Lower bounds from smaller clusters, for charges (+3, +3, −2, −2) of masses (5, 5, 1, 1)

Four point charges move in continuous three-dimensional space, with H = Σ pᵢ²/2mᵢ + Σᵢ<ⱼ qᵢqⱼ/rᵢⱼ and ħ = 1. Particles 1 to 4 have charges +3, +3, −2, −2 and masses 5, 5, 1, 1. E is the bottom of the spectrum, at zero total momentum, with identical particles symmetric in space. Labels such as 13 name groups of particles. Bound E by splitting H.

Bounds are rounded outwards (lower ones down, upper ones up). Gaps, and percentages of them, come from the printed numbers.

If H is split into pieces, E is at least the sum of their ground energies. An attraction −g/r with kinetic energy νk²/2, where the momentum k is conjugate to the separation, has the ground energy −g²/(2ν). An isolated pair has ν = 1/mᵢ + 1/mⱼ:
attracting pairs | g | ν | energy alone
13, 14, 23, 24 | 6 | 1.2 | −15

Drop the repulsions (12, 34) and divide each particle's kinetic energy equally among its attractions. Rounded down, the pairs get ν₁₃ = ν₁₄ = ν₂₃ = ν₂₄ = 0.6, so E ≥ −½[4 × 36/0.6] = −120.00. Tuning the shares was found to gain under 1%.

At zero total momentum p₁ can be eliminated, and any combination Σcₙpₙ with cⱼ − cᵢ = 1 (and c₁ = 0) is conjugate to the separation of i and j. A semidefinite program picks
k₁₃ = 0.352p₂ + p₃ + 0.213p₄, ν₁₃ = 0.806
k₁₄ = 0.352p₂ + 0.213p₃ + p₄, ν₁₄ = 0.806
k₂₃ = −0.352p₂ + 0.648p₃ − 0.138p₄, ν₂₃ = 0.806
k₂₄ = −0.352p₂ − 0.138p₃ + 0.648p₄, ν₂₄ = 0.806
To three decimals, Σνk² is 0.399p₂² + 1.196p₃² + 1.196p₄² + 0.399p₂·p₃ + 0.399p₂·p₄ + 0.398p₃·p₄, and twice the kinetic energy is 0.4p₂² + 1.2p₃² + 1.2p₄² + 0.4p₂·p₃ + 0.4p₂·p₄ + 0.4p₃·p₄. Unrounded, the latter minus the former is positive semidefinite. So E ≥ −½[4 × 36/0.806] ≥ −89.34.

A triple can also keep part of a repulsion. Each takes a positive part of the kinetic form, which fixes its three ν (rounded here, with their shares of the isolated values; the rest of each is spent in triples that lack that pair). Its energy is at least inf (hφ)/φ for its Hamiltonian h and any φ > 0 (Barta). Here log φ is a polynomial of 255 terms in compactified distances, and Bernstein expansions verify the infimum. With optimized shares:
134 (and likewise 234): potential −1.74/r₁₃ − 1.74/r₁₄ + 2/r₃₄, with ν₁₃ = 0.2969 (25%), ν₁₄ = 0.2969 (25%), ν₃₄ = 0.0470 (2.4%). Its pair 13 alone would have −5.099, and the triple is above −5.141.
123 (and likewise 124): potential −4.26/r₁₃ − 4.26/r₂₃ + 4.5/r₁₂, with ν₁₃ = 0.8679 (72%), ν₂₃ = 0.8679 (72%), ν₁₂ = 0.0278 (7.0%). Its pair 13 alone would have −10.45, and the triple is above −11.601.
So E ≥ −2 × 5.141 − 2 × 11.601 ≥ −33.49.

From above, the separately calculated fragments 13 + 24 give E ≤ −30.00, which 200 correlated Gaussians don't improve. Relative to that energy:
pieces | E ≥ | gap | seconds
pairs, equal shares | −120.00 | 300% | –
pairs, mixed momenta | −89.34 | 198% | 0.02
triples | −33.49 | 12% | 45
Thus −33.49 ≤ E ≤ −30.00, from the row for triples. Triples close 94% of the gap that pairs leave.

The rest is uncertified. The triples' own trial energies add up to −33.30, so up to about 5.4% of their gap comes from bounding them, and the rest from the splitting. With the repulsions dropped, the best triples would give about −85.4. The last column is the loss, relative to |E|, of the best splitting without that triple and its copies.
triple | loss without it
134 (×2) | 29%
123 (×2) | 122%